Certifying the spin gap of a C₁₁H₁₁ radical with one square in the Hubbard model

The molecule is C₁₁H₁₁, with the SMILES [CH2]C=C(C=C)C=CC1=CC=C1. Its 11 carbons, numbered in that order, have one π orbital each, and the 11 bonds are 1–2–3–4–5, 6–7–8–9–10–11, 3–6 and 8–11. The Hamiltonian is H = −t Σ hᵢⱼ + U Σ nᵢ↑nᵢ↓, where hᵢⱼ = Σσ (c†ᵢσ cⱼσ + h.c.) hops along a bond. Here t = 1 and U = 1, so energies are in units of t.

For 11 π electrons in this finite lattice model, E(S) is the lowest energy with total spin S. Which spin lies lowest, and by how much?

Bounds are rounded outwards (lower ones down, upper ones up). Gaps and percentages come from the rounded numbers.

The Hückel levels are ±2.216, ±1.949, ±1.096, ±1, ±0.299 and 0, so 11 free electrons leave an open shell, with one in the orbital at 0. That level is spanned by |9⟩ − |11⟩. Atoms 1, 3, 5, 7, 9 and 11 form one sublattice, against five in the other, so Lieb's theorem gives S = 1/2, but not the size of the gap. The table has the first four of the six possible spins.

S | multiplets | free electrons | E(S) ≤ (Lanczos vector)
1/2 | 104,544 | −13.12 | −10.714
3/2 | 81,675 | −12.52 | −10.230
5/2 | 24,200 | −10.52 | −8.618
7/2 | 2,904 | −8.33 | −6.876

The trial states suggest Δ = E(3/2) − E(1/2) ≈ 0.484, but a positive lower bound on Δ needs a lower bound on E(3/2) above −10.714. We minimize ⟨H⟩ over moments for which ⟨A†B⟩ is a positive semidefinite matrix, and verify the dual solution in interval arithmetic. The sector enters as ⟨A†Z⟩ = 0 for Z = Σnᵢ − 11 and the total Sᶻ − S and S⁺, which annihilate a multiplet's top state. Moments are averaged over particle–hole conjugation and the four permutations of the atoms that preserve H. Rung 0 draws A and B from 1, cᵢσ, nᵢ, nᵢ↑nᵢ↓, cᵢ↑cᵢ↓ and the spins Sᵢ, and each later rung adds a family, all together with adjoints, spin-rotated images and i ↔ j.

rung | added | moments | seconds | E(1/2) ≥ | E(3/2) ≥ | Δ ≥ | Δ ≤
0 | – | 269 and 269 | 0.3 | −13.120 | −12.522 | −1.808 | 2.890
1 | nᵢ↓cᵢ↑ on the 11 atoms | 362 and 362 | 0.4 | −10.932 | −10.370 | 0.344 | 0.702
2 | Sᶻᵢcⱼ↑ + S⁻ᵢcⱼ↓ on the 11 bonds | 667 and 667 | 1.5 | −10.804 | −10.291 | 0.423 | 0.574
3 | Sᶻᵢcₖ↑ + S⁻ᵢcₖ↓ on the 11 pairs i, k two bonds apart | 1154 and 1154 | 4.8 | −10.760 | −10.273 | 0.441 | 0.530
4 | c†ᵢσ cⱼσ′ and cᵢσ cⱼσ′ on the 11 bonds | 1509 and 1509 | 8.7 | −10.757 | −10.270 | 0.444 | 0.527
5 | nᵢcⱼ↑ on the 11 bonds | 2065 and 2065 | 20 | −10.750 | −10.255 | 0.459 | 0.520
6 | c†ⱼ↓cᵢ↑cᵢ↓ on the 11 bonds | 2758 and 2758 | 38 | −10.735 | −10.243 | 0.471 | 0.505

Rung 1 is the first to prove Δ > 0, and the last bracket is 7.0% as wide as the expected gap. For the other spins, rung 1 without the condition on S⁺ gives E(S) ≥ −8.859 for all S ≥ 5/2. So the ground state is a doublet, and these bounds put every other spin at least 0.471 higher. The differences of each rung's two lower bounds, 0.562, 0.513, 0.487, 0.487, 0.495 and 0.492 from rung 1 on, are only estimates. At rung 5, a rotation-invariant mixture with only ⟨S²⟩ ≥ 15/4 has 984 moments and gives E(3/2) ≥ −10.709, a loss of 0.454. Keeping Sᶻ = 3/2 but dropping the condition on S⁺ gives −10.255, with no loss at these digits.

Some uncertified moments at rung 6, beside the symmetry-averaged trial states', are:

moment | S = 1/2, optimum | S = 1/2, trial | S = 3/2, optimum | S = 3/2, trial
⟨Sᶻ₁⟩ | 0.008 | 0.004 | 0.173 | 0.173
⟨Sᶻ₂⟩ | −0.001 | −0.001 | −0.012 | −0.015
⟨Sᶻ₃⟩ | 0.008 | 0.005 | 0.134 | 0.137
⟨Sᶻ₆⟩ | −0.003 | −0.004 | 0.109 | 0.108
⟨Sᶻ₇⟩ | 0.009 | 0.008 | 0.055 | 0.053
⟨Sᶻ₈⟩ | −0.011 | −0.013 | 0.172 | 0.176
⟨Sᶻ₉⟩ | 0.256 | 0.266 | 0.259 | 0.258
⟨Sᶻ₁₀⟩ | −0.029 | −0.034 | 0.191 | 0.193
⟨h₁₂⟩ | 1.716 | 1.727 | 1.543 | 1.550
⟨h₂₃⟩ | 0.884 | 0.874 | 1.047 | 1.047
⟨h₃₆⟩ | 1.323 | 1.342 | 0.858 | 0.847
⟨h₆₇⟩ | 1.126 | 1.111 | 1.466 | 1.482
⟨h₇₈⟩ | 1.385 | 1.403 | 0.977 | 0.967
⟨h₈₉⟩ | 0.778 | 0.768 | 0.884 | 0.885
⟨h₉,₁₀⟩ | 1.143 | 1.153 | 1.032 | 1.034
electrons per orbital at −1.000 | 1.974 | 1.974 | 1.967 | 1.971
electrons per orbital at −0.299 | 1.912 | 1.948 | 1.017 | 1.006
electrons per orbital at 0.000 | 1.000 | 1.000 | 1.000 | 1.000
electrons per orbital at 0.299 | 0.088 | 0.052 | 0.983 | 0.994
electrons per orbital at 1.000 | 0.026 | 0.026 | 0.033 | 0.029

For other values of U the first rungs give these lower bounds on Δ.

U | E(1/2) ≤ | E(3/2) ≤ | difference | rung 1 | rung 2 | rung 3 | rung 4 | rung 5
2 | −8.753 | −8.330 | 0.423 | 0.004 | 0.253 | 0.299 | 0.305 | 0.334
4 | −6.066 | −5.675 | 0.391 | −0.432 | 0.057 | 0.162 | 0.170 | 0.201
8 | −3.556 | −3.222 | 0.334 | −0.505 | −0.038 | 0.134 | 0.138 | 0.151
16 | −1.882 | −1.680 | 0.202 | −0.327 | −0.042 | 0.100 | 0.101 | 0.104